Boundary terms in a cluster bound for the extended Hubbard model on the sawtooth chain at n = 5/4

Spin-½ electrons move on an infinite one-dimensional lattice with sites A and B in each cell. Each cell's bonds, with the far end's cell offset in brackets, are of two types:
  α (base): A–A(1), with t = 1
  β (teeth): A–B, B–A(1), with t = 1.5
Coordination numbers are 4 for A, and 2 for B.

  H = Σ_bonds [−t T_ij + V n_i n_j] + Σ_sites U d_i,

with T_ij = Σ_σ (c†_iσ c_jσ + h.c.), n_i = n_i↑ + n_i↓ and d_i = n_i↑ n_i↓. Here V = 1.5 and U = 4. There are n = 5/4 electrons per site, or 5/2 per cell, and e is the ground-state energy per site.

Take the cluster A0 B0 A1 B1 A2 B2, with sites numbered 1 to 6 in that order. Sites are named by position, so B1 is site B of cell 1. Which equalities between the means of equivalent operators raise its lower bound on e most, once the weights of H's own terms are optimized?

Bounds are rounded outwards (lower ones down, upper ones up). Gaps and percentages come from the printed numbers.

Averaging a ground state over the lattice's symmetries keeps its energy and gives equivalent terms equal means. So if a cluster operator h has the same total coefficient, for each type of term, as one cell of H − μ Σ n_i, then 2e − 2.5μ = ⟨h⟩, which is at least the lowest level λ of h over all sectors of particle number and Sᶻ. Each bound has its own best μ, and a cluster's means refer to a mixture of the lowest states of h with the right density. The cluster has the bonds α 13 35, β 12 23 34 45 56. Equal weights give
  h = −0.5(T_13 + T_35) − 0.6(T_12 + T_23 + T_34 + T_45 + T_56) + (4/3)(d_1 + d_2 + d_3 + d_4 + d_5 + d_6) + 0.75(n_1 n_3 + n_3 n_5) + 0.6(n_1 n_2 + n_2 n_3 + n_3 n_4 + n_4 n_5 + n_5 n_6) − μ[(1/3)(n_1 + n_2 + n_3 + n_4 + n_5 + n_6)],
and e ≥ 1.9663 at μ ≈ 9.61. The largest sector has 400 states. Some of the means that should agree are (uncertified)
  d_1 0.654, d_3 0.028, d_5 0.076;
  d_2 0.635, d_4 0.588, d_6 0.737;
  T_13 0.735, T_35 0.451;
  n_1 n_3 0.512, n_3 n_5 0.169;
  T_12 0.292, T_23 0.940, T_34 0.815, T_45 1.243, T_56 1.217;
  n_1 n_2 2.630, n_2 n_3 0.468, n_3 n_4 0.474, n_4 n_5 0.741, n_5 n_6 0.843;
  n_1 1.646, n_3 0.356, n_5 0.592;
  n_2 1.621, n_4 1.556, n_6 1.728.
The optimized weights, at μ = 9.65, round to
  h = −0.5 T_13 − 0.5 T_35 − 0.7 T_12 − 0.8 T_23 − 0.79 T_34 − 0.7 T_45 − 0.01 T_56 + 0.32 d_1 + 3.33 d_3 + 0.35 d_5 + 2 d_2 + 1.97 d_4 + 0.03 d_6 + 0.75 n_1 n_3 + 0.75 n_3 n_5 + 0.26 n_1 n_2 + 1.24 n_2 n_3 + 1.23 n_3 n_4 + 0.27 n_4 n_5 − 1.38 n_1 − 6.89 n_3 − 1.38 n_5 − 4.82 n_2 − 4.8 n_4 − 0.03 n_6.
With 0, 1, 2, … electrons the lowest levels are about 0.00, −7.52, −12.87, −16.19, −18.66, −19.185, −19.216, −19.220, −19.214, −19.206, −19.202, −17.34, −12.60. The proved minimum gives e ≥ [−19.2197 + 9.65 × 2.5]/2 ≥ 2.4526. A separate certificate, not shown, has less rounded coefficients, and its own minimum over all particle numbers gives 2.4543.

Upper bounds come from trial states. Uncorrelated sites, filled at random so as to minimize just the on-site terms, have energy 289/64. A Hartree–Fock state in a doubled cell (local spins up to 0.34, a net spin of 0.12 per site, densities that differ by up to 0.61 on equivalent sites) gives e ≤ 2.5368. Matrix-product states of bond dimension 16, 40 and 100 give e ≤ 2.5213, 2.5196 and 2.5195. A gap is the distance from a lower bound to 2.5195, relative to the energy 289/64 − 2.5195 ≈ 1.9961 gained over the uncorrelated sites.

If operators F and G are equivalent in the lattice, a multiple of F − G may be added to h, and the best one forces ⟨F⟩ = ⟨G⟩. We write S_i for the spin at i, P_ij = c†_i↑ c†_i↓ c_j↓ c_j↑ + h.c., X_ij = Σ_σ (c†_iσ c_jσ + h.c.) n_i,−σ and R_kij = c†_k↑ c†_k↓ (c_i↓ c_j↑ + c_j↓ c_i↑) + h.c. For the five types of operator whose means disagree most, among simple ones on up to three orbitals, imposing just the most violated relation gives
  n_4 T_36 − n_2 T_14, with mean 1.062: e ≥ 2.4629;
  n_2 T_36 − n_6 T_25, with mean 1.002: e ≥ 2.4628;
  T_36 − T_14, with mean 0.584: e ≥ 2.4639;
  X_63 − X_41, with mean 0.541: e ≥ 2.4631;
  d_4 T_36 − d_2 T_14, with mean 0.478: e ≥ 2.4619.
Each step below makes such trials and keeps the best, reoptimizing all coefficients. An arrow is a translation, and ~ another symmetry.
step | F | G | their sites | ⟨F⟩, ⟨G⟩ before | both after | lower bound | its rise as a share of the starting gap
1 | T_36 | T_14 | A1 B2 → A0 B1 | 0.076, −0.508 | −0.179 | 2.4639 | 15%
2 | n_2 T_46 | n_6 T_24 | B0 B1 B2 ~ B2 B0 B1 | −0.275, −0.369 | −0.326 | 2.4653 | 2.1%
3 | n_6 S_2·S_3 | n_2 S_5·S_6 | B2 B0 A1 ~ B0 A2 B2 | −0.040, −0.169 | −0.044 | 2.4668 | 2.3%
4 | n_5 T_23 | n_3 T_56 | A2 B0 A1 ~ A1 A2 B2 | 0.628, 0.540 | 0.597 | 2.4702 | 5.2%
5 | X_12 | X_56 | A0 B0 → A2 B2 | 0.336, 0.254 | 0.317 | 2.4736 | 5.2%
6 | d_4 T_23 | d_4 T_56 | B1 B0 A1 ~ B1 A2 B2 | 0.550, 0.505 | 0.529 | 2.4758 | 3.4%
7 | R_534 | R_312 | A2 A1 B1 → A1 A0 B0 | 0.176, 0.135 | 0.150 | 2.4775 | 2.6%
8 | n_1 T_34 | n_5 T_23 | A0 A1 B1 ~ A2 B0 A1 | 0.625, 0.578 | 0.586 | 2.4792 | 2.6%
9 | P_56 | P_45 | A2 B2 ~ B1 A2 | 0.059, 0.015 | 0.028 | 2.4804 | 1.8%
10 | n_4 S_3·S_5 | n_2 S_1·S_3 | B1 A1 A2 → B0 A0 A1 | −0.054, −0.091 | −0.068 | 2.4812 | 1.2%
11 | n_2 S_1·S_4 | n_4 S_3·S_6 | B0 A0 B1 → B1 A1 B2 | 0.033, −0.013 | 0.014 | 2.4815 | 0.5%
12 | R_125 | R_514 | A0 B0 A2 ~ A2 A0 B1 | −0.024, −0.055 | −0.039 | 2.4817 | 0.3%
13 | n_5 T_14 | n_1 T_25 | A2 A0 B1 ~ A0 B0 A2 | −0.130, −0.175 | −0.151 | 2.4820 | 0.5%
14 | X_13 | X_53 | A0 A1 ~ A2 A1 | 0.272, 0.247 | 0.262 | 2.4823 | 0.5%
15 | n_3 n_4 n_6 | n_1 n_2 n_4 | A1 B1 B2 → A0 B0 B1 | 2.172, 2.147 | 2.161 | 2.4828 | 0.8%

At step 4 the largest mismatch, 0.123 between n_2 T_36 and n_6 T_25, would have gained 0.0006, against 0.0034 for the one kept.

Optimizing the weights of H's terms imposes 18 relations and gives 2.4543. Whole families, with Y_ij = Σ_σ (c†_iσ c_jσ + h.c.)(n_i,−σ − n_j,−σ)² and S_ij = ½ c†_i σ c_j + h.c. (σ being the Pauli matrices), add to that:
family | more relations | lower bound | share of that gap closed
+ n_k T_ij | 28 | 2.4744 | 31%
+ d_k T_ij | 28 | 2.4703 | 25%
+ X_ij | 20 | 2.4693 | 23%
+ n_k S_i·S_j | 28 | 2.4685 | 22%
+ S_k·S_ij | 28 | 2.4680 | 21%
+ T_ij | 3 | 2.4666 | 19%
+ Y_ij | 8 | 2.4665 | 19%
+ R_kij | 28 | 2.4658 | 18%
+ d_k S_i·S_j | 28 | 2.4649 | 16%
+ n_k n_i n_j | 8 | 2.4630 | 13%
+ n_i d_j | 20 | 2.4621 | 12%
+ S_i·S_j | 8 | 2.4610 | 10%
+ n_i n_j | 3 | 2.4608 | 10%
+ d_i d_j | 8 | 2.4566 | 3.5%
+ P_ij | 8 | 2.4552 | 1.4%
+ the families on up to two orbitals together | 78 | 2.4762 | 34%
The first eight families' largest mismatches at the optimized weights are n_4 T_36 0.186 against n_2 T_14 −0.876; d_4 T_36 0.108 against d_2 T_14 −0.370; X_63 0.070 against X_41 −0.471; n_2 S_3·S_6 0.00001 against n_6 S_2·S_5 −0.135; S_1·S_34 0.164 against S_3·S_56 −0.048; T_36 0.076 against T_14 −0.508; Y_36 0.044 against Y_14 −0.369; R_346 0.010 against R_124 −0.113.

Result: 2.4828 ≤ e ≤ 2.5195, a gap of 1.8%. The lower bound comes from step 15, by a separate certificate that is not shown.